Free energy of the spin-½ anisotropic XY antiferromagnet in a field on the martini lattice at T = 4

The infinite martini lattice has sites A, B, C and D in each cell (x,y). The bonds are A–B, A–C, A–D(0,−1), B–C, B–D(−1,0), C–D and their translates, where a bare letter means cell 0. Each site has Pauli matrices X, Y, Z, and H is the sum of 2 XᵢXⱼ + YᵢYⱼ over bonds and −2 Zᵢ over sites. Bound f = −T ln tr e^(−H/T) per site.

Bounds are rounded outwards (lower ones down, upper ones up). Gaps and their scale Δ come from the printed numbers, and Δ is rounded up.

Cover the lattice with copies of a tile of N sites. The product of their Gibbs states gives Nf ≤ −T ln tr e^(−H_tile/T) + ⟨cut bonds⟩ (Gibbs–Bogoliubov). For a lower bound, put bonds related by H's symmetries in one class, and divide each coupling in the tile by the share of its class that the tiles keep. H is then the mean of that tiling's symmetric images, and as f is concave in H, Nf is at least the scaled tile's free energy.

The tile 1 = A, 2 = B, 3 = C, 4 = D has these levels.
even number of ↓: −8.405, −6, −4.181, −2.144, 0, 4.126, 6.815, 9.788
odd number of ↓: −8.535, −3 − √17, −3.276, −0.732, −3 + √17, 2.409, 5.245, 10.889
With them unrounded, the trace is e^(2.13) + e^(2.10) + e^(1.78) + e^(3/2) + e^(1.05) + … ≈ 38.324, and the cut bonds average zero, so f ≤ −3.6460. Scaling 3–4 by 3 makes the trace e^(3.47) + e^(3) + e^(2.53) + e^(2) + e^(1.83) + … ≈ 88.05, so f ≥ −4.4780.

These are the bounds from the most compact tiles found, with times that leave out that search.
N | bonds kept | f ≥ | f ≤ | time
4 | 4 of 6 | −4.4780 | −3.6460 | 0.01 s
8 | 9 of 12 | −4.2032 | −3.7063 | 0.03 s

Now order the sites by y, then x, then letter. Give each a shield, a few earlier sites, and let h be its bonds to earlier sites plus its field. By strong subadditivity, f is at least the mean over sites of ⟨h⟩ − T[S(site and shield) − S(shield)]. Each term alone is at least −T ln λmax(R), where R is e^(−h/T) traced over the site.
A has the earlier neighbour D(0,−1), and R has eigenvalues 2.551, 2.639. Its shield then grows by D(−1,0), D(1,−1), D(2,−1).
B has the earlier neighbours A, D(−1,0), and R has eigenvalues 2.255, 2.534, 3.418, 3.697. Its shield then grows by D(1,−1), D(2,−1).
C has the earlier neighbours B, A, and R has eigenvalues 2.255, 2.534, 3.418, 3.697. Its shield then grows by D(1,−1), D(−1,0).
D has the earlier neighbour C, and R has eigenvalues 2.551, 2.639. Its shield then grows by D(1,−1), D(−1,0), D(2,−1).
So −ln(2.639 × 3.697 × 3.697 × 2.639) gives f ≥ −4.56. The Markov entropy decomposition instead minimizes that mean over density matrices that agree wherever their images under H's symmetries overlap, with shields grown to k sites. Its gap to the best tiling's f ≤ −3.7063 is given relative to Δ = 1.14, the most that the best lower bound lets f lie below −T ln 2.
k | unknown averages | f ≥ | gap/Δ | time
1 | 21 | −3.9459 | 21% | 0.1 s
2 | 41 | −3.9156 | 18% | 0.1 s
3 | 137 | −3.9088 | 18% | 0.2 s
4 | 731 | −3.9051 | 17% | 1 s

These are some uncertified averages in the density matrices that attain those bounds, with a dash where none of them holds the sites.
average | k = 1 | k = 2 | k = 4
⟨XX⟩ on A, B | −0.259 | −0.247 | −0.241
⟨YY⟩ on A, B | −0.140 | −0.138 | −0.134
⟨XX⟩ on A, D(0,−1) | −0.412 | −0.424 | −0.406
⟨YY⟩ on A, D(0,−1) | −0.201 | −0.189 | −0.193
⟨Z⟩ on A | 0.354 | 0.355 | 0.357
⟨Z⟩ on D | 0.332 | 0.335 | 0.337
⟨XX⟩ on A, D(−1,0) | 0.504 | 0.183 | 0.109
⟨XX⟩ on D(0,−1), D(−1,0) | – | −0.255 | −0.046
⟨XX⟩ on C, D(1,−1) | – | 0.511 | 0.017

For comparison, the high-temperature series −T ln 2 − (23/4)T⁻¹ + (9/4)T⁻² + (515/24)T⁻³ is no bound. It is set beside the bounds on f here.
T | k = 3 ≥ | tiles ≤ | series
16 | −11.437 | −11.378 | −11.436
8 | −6.201 | −6.088 | −6.187
4 | −3.909 | −3.706 | −3.734
2 | −3.095 | −2.763 | −1.017
1 | −2.898 | −2.431 | 17.265